Frustrating spins 1 on a ring of 8 with second-neighbour bonds

All 8 sites have spin s = 1. H = Σ J Sᵢ·Sⱼ over 16 bonds:
J = 1 on 1–8, 2–4, 2–8, 3–4, 4–5, 4–6, 6–8, 7–8
J = x on 1–2, 1–3, 1–7, 2–3, 3–5, 5–6, 5–7, 6–7
As x rises from 0, bound the first point x* at which the ground state's total spin changes.

Bounds are rounded outwards (lower ones down, upper ones up), and the intercepts and slopes of the states' lines are rounded up. Percentages come from the printed bounds.

Write H = A + xB. For x ≤ 0, Lieb–Mattis applies to the sublattices {1,2,3,5,6,7} and {4,8}, of spins 6×1 = 6 and 2×1 = 2, so S = 4. Let E be the lowest energy with S = 4, and F that of the other 8 sectors. Certified diagonalization (<0.1 s) gives, at x = 0:
S | multiplets | energy ≥ | slope ⟨B⟩ ≤
0 | 91 | −7.331 | −1.331
1 | 232 | −8.108 | 0.026
2 | 280 | −8.763 | 1.969
3 | 238 | −9.354 | 4.515
4 | 154 | −9.899 | 7.663
5 | 76 | −6.452 | 7.734
6 | 28 | −2.377 | 7.751
7 | 7 | 2.438 | 7.834
The one sector left out has energy ≥ 7.999.

Split B into solvable pieces, with S(…) summing spins:
  0.5 S(1,2,3)² ≥ 0; likewise S(5,6,7)²
  S₁·S₇ ≥ −1×(1 + 1) = −2; likewise S₃·S₅
Subtract the squares' s(s+1) terms, 3×2 = 6. So B ≥ −2×2 − 6 = −10. By Weyl, F ≥ −9.354 − 10x while E's state at x = 0 gives E ≤ −9.898 + 7.663x, so x* ≥ 0.544/17.663 ≥ 0.0307.

E and F are concave, so they lie above their chords and below their states' lines ⟨A⟩ + x⟨B⟩. The spin holds while one of E's lines is under F's chords, and has changed once one of F's lines is under E's chords. A coarse scan first finds the spin changed at x = 0.5, so start there.
x = 0.5: E ≥ −6.143 with line −9.787 + 7.292x, and F ≥ −9.255 (S = 0) with line −6.278 − 5.951x.
  −9.898 + 7.663x minus F's chord is −0.544 at 0 and 3.1885 at 0.5, so x* ≥ 0.5×0.544/3.7325 ≥ 0.072.
  S = 3's line from x = 0, −9.353 + 4.515x, minus E's chord is 0.546 at 0 and −0.9525 at 0.5, so x* ≤ 0.5×0.546/1.4985 ≤ 0.19.
x = 0.1: E ≥ −9.135 with line −9.896 + 7.618x, and F ≥ −8.905 (S = 3) with line −9.35 + 4.456x.
  [0, 0.1] is safe: at worst, at 0.1, −9.134 < −8.905.
  −9.896 + 7.618x minus F's chord is −0.2292 at 0.1 and 3.168 at 0.5, so x* ≥ 0.1 + 0.4×0.2292/3.3972 ≥ 0.126.
  −9.35 + 4.456x minus E's chord is 0.2306 at 0.1 and −0.979 at 0.5, so x* ≤ 0.1 + 0.4×0.2306/1.2096 ≤ 0.177.
x = 0.2: E ≥ −8.376 with line −9.888 + 7.563x, and F ≥ −8.463 (S = 3) with line −9.339 + 4.383x.
  −9.888 + 7.563x minus F's chord is −0.2267 at 0.1 and 0.0876 at 0.2, so x* ≥ 0.1 + 0.1×0.2267/0.3143 ≥ 0.1721.
  −9.339 + 4.383x minus E's chord is 0.2343 at 0.1 and −0.0864 at 0.2, so x* ≤ 0.1 + 0.1×0.2343/0.3207 ≤ 0.1731.
x = 0.1726: E ≥ −8.583 with line −9.891 + 7.5791x, and F ≥ −8.5833 (S = 3) with line −9.3432 + 4.4037x.
  −9.891 + 7.5791x minus F's chord is −0.22809 at 0.1 and 0.00045266 at 0.1726, so x* ≥ 0.1 + 0.0726×0.22809/0.22854266 ≥ 0.1724.
  −9.3432 + 4.4037x minus E's chord is 0.23217 at 0.1 and −0.00012138 at 0.1726, so x* ≤ 0.1 + 0.0726×0.23217/0.23229138 ≤ 0.1726.

So 0.1724 ≤ x* ≤ 0.1726. The width is 0.12% of the lower end, and Weyl's bound reached 18% of that end. To first order in x, S = 3 would cross at (−9.354 + 9.899)/(7.663 − 4.515) ≈ 0.173. Classical spins start to cant near 0.167. Further diagonalization finds a ground state with S = 3 at x = 0.173; S = 0 at x = 0.5, 1, 1.5, 2, 3, 5 and 10.